The spinless Salpeter equation for a particle of mass 1 in the Gaussian well

In the continuum in three dimensions (ħ = c = 1), H = √(p² + 1) + V(r), with V = −1.4e^(−0.005r²). Bound the lowest level E for ℓ = 0, 1 and 2. Gaps are relative to the binding energy below 1.

Bounds are rounded outwards (lower ones down, upper ones up). Gaps and other percentages come from the printed numbers.

Two local substitutes for the root give lower bounds. One is Herbst's inequality, which in the sector ℓ is |p| ≥ C/r with C = 2Γ(ℓ/2 + 1)²/Γ(ℓ/2 + ½)². It's applied after √(p² + 1) ≥ s|p| + √(1 − s²) for any s in [0, 1]. The other uses that the square root is operator monotone: for any φ(r), 1 + p² ≥ M = 1 + φ′ + (2ℓ + 2)φ/r − φ², so H ≥ V + √M if M ≥ 0. From above, the root lies below each tangent (1 + p² + μ²)/(2μ), which gives a Schrödinger operator, and Ritz's method can take it exactly in momentum space. All bounds are proved in interval arithmetic. Brackets show the gap to the best bound on the other side.

For ℓ = 0, where the binding energy is about 1.23 (uncertified):
- With C = 2/π and s = 0.27, V + 0.27C/r ≥ −1.289, with its minimum at r ≈ 2.3, and the mass adds about 0.9629, so E ≥ −0.327 (7.7%).
- φ = 12.5r/(100 + r²) gives M = 1 + 37.5/(100 + r²) − 181.25r²/(100 + r²)² and E ≥ −0.2408 (0.67%), tightest at r ≈ 3.5.
- φ = 16r/(100 + r²) − 1.03r/(25 + r²) gives M = 1 − 3.09/(25 + r²) + 48/(100 + r²) + 0.9991r²/(25 + r²)² + 32.96r²/((100 + r²)(25 + r²)) − 288r²/(100 + r²)² and E ≥ −0.2359 (0.27%), tightest at r ≈ 4.2.
- The best φ solves a Klein–Gordon problem: a validated node count shows 1 + p² ≥ max(−0.2328 − V, 0)², so E ≥ −0.23280 (0.016%).
- The nonrelativistic tangent μ = 1 adds 1 to the level of p²/2 + V, at most −1.227247, so E ≤ −0.22724 (0.45%).
- The tangent μ = 1.084 adds about 1.003255 to the level of p²/2.168 + V, at most −1.233894, so E ≤ −0.23063 (0.18%).
- The radial function e^(−0.46r) has ⟨V⟩ ≈ −1.308692 and ⟨p²⟩ = 0.2116, so Jensen's inequality would put its kinetic term below 1.100728. Its momentum density, ∝ p²/(p² + 0.2116)⁴, gives about 1.093414, so E ≤ −0.21527 (1.4%).
- Polynomials of 4, 6 and 8 terms times e^(−1.5r) give E ≤ −0.224575, −0.232592 and −0.232607 (0.9 s).
So −0.23280 ≤ E ≤ −0.232607, a gap of 0.016%. The last Ritz step gained 7.8% of that.

For ℓ = 1, where the binding energy is about 1.13 (uncertified):
- With C = π/2 and s = 0.4, V + 0.4C/r ≥ −1.138, with its minimum at r ≈ 3.6, and the mass adds about 0.9165, so E ≥ −0.222 (8.4%).
- φ = 0.146r e^(−0.05r) gives M = 1 + 0.73e^(−0.05r) − 0.0073r e^(−0.05r) − 0.021316r²e^(−0.1r) and E ≥ −0.1332 (0.55%), tightest at r ≈ 4.5.
- φ = 0.1498r e^(−0.05r) − 0.1r/(4 + r²) gives M = 1 + 0.749e^(−0.05r) − 0.00749r e^(−0.05r) − 0.02244004r²e^(−0.1r) − 0.5/(4 + r²) + 0.02996r²e^(−0.05r)/(4 + r²) + 0.19r²/(4 + r²)² and E ≥ −0.1307 (0.32%), tightest at r ≈ 4.4.
- The best φ gives E ≥ −0.12729 (0.023%).
- The nonrelativistic tangent μ = 1 adds 1 to the level of p²/2 + V, at most −1.115316, so E ≤ −0.11531 (1.1%).
- The tangent μ = 1.14 adds about 1.008596 to the level of p²/2.28 + V, at most −1.132698, so E ≤ −0.12410 (0.28%).
- The radial function r e^(−0.57r) has ⟨V⟩ ≈ −1.254034 and ⟨p²⟩ = 0.3249, so Jensen's inequality would put its kinetic term below 1.151044. Its momentum density, ∝ p⁴/(p² + 0.3249)⁶, gives about 1.143241, so E ≤ −0.11079 (1.5%).
- Polynomials of 4, 6 and 8 terms times r e^(−1.5r) give E ≤ −0.1201453, −0.1270303 and −0.1270322 (1.0 s).
So −0.12729 ≤ E ≤ −0.1270322, a gap of 0.023%. The last Ritz step gained 0.74% of that.

For ℓ = 2, where the binding energy is about 1.03 (uncertified):
- With C = 8/π and s = 0.49, V + 0.49C/r ≥ −0.989, with its minimum at r ≈ 4.6, and the mass adds about 0.8717, so E ≥ −0.118 (9.0%).
- φ = 0.153r e^(−0.05r) gives M = 1 + 1.071e^(−0.05r) − 0.00765r e^(−0.05r) − 0.023409r²e^(−0.1r) and E ≥ −0.0319 (0.59%), tightest at r ≈ 5.3.
- φ = 0.19r e^(−0.05r) − 0.315r/(5 + r) gives M = 1 + 1.33e^(−0.05r) − 0.0095r e^(−0.05r) − 0.0361r²e^(−0.1r) − 2.205/(5 + r) + 0.1197r²e^(−0.05r)/(5 + r) + 0.315r/(5 + r)² − 0.099225r²/(5 + r)² and E ≥ −0.0296 (0.37%), tightest at r ≈ 4.6.
- The best φ gives E ≥ −0.02610 (0.029%).
- The nonrelativistic tangent μ = 1 adds 1 to the level of p²/2 + V, at most −1.006051, so E ≤ −0.00605 (1.9%).
- The tangent μ = 1.19 adds about 1.015168 to the level of p²/2.38 + V, at most −1.037290, so E ≤ −0.02212 (0.39%).
- The radial function r² e^(−0.67r) has ⟨V⟩ ≈ −1.206068 and ⟨p²⟩ = 0.4489, so Jensen's inequality would put its kinetic term below 1.203703. Its momentum density, ∝ p⁶/(p² + 0.4489)⁸, gives about 1.194964, so E ≤ −0.01110 (1.5%).
- Polynomials of 4, 6 and 8 terms times r² e^(−1.2r) give E ≤ −0.025476, −0.025796 and −0.025806 (1 s).
So −0.02610 ≤ E ≤ −0.025806, a gap of 0.029%. The last Ritz step gained 3.4% of that.

The step from ℓ = 0 to ℓ = 1 is therefore between 0.10531 and 0.10577.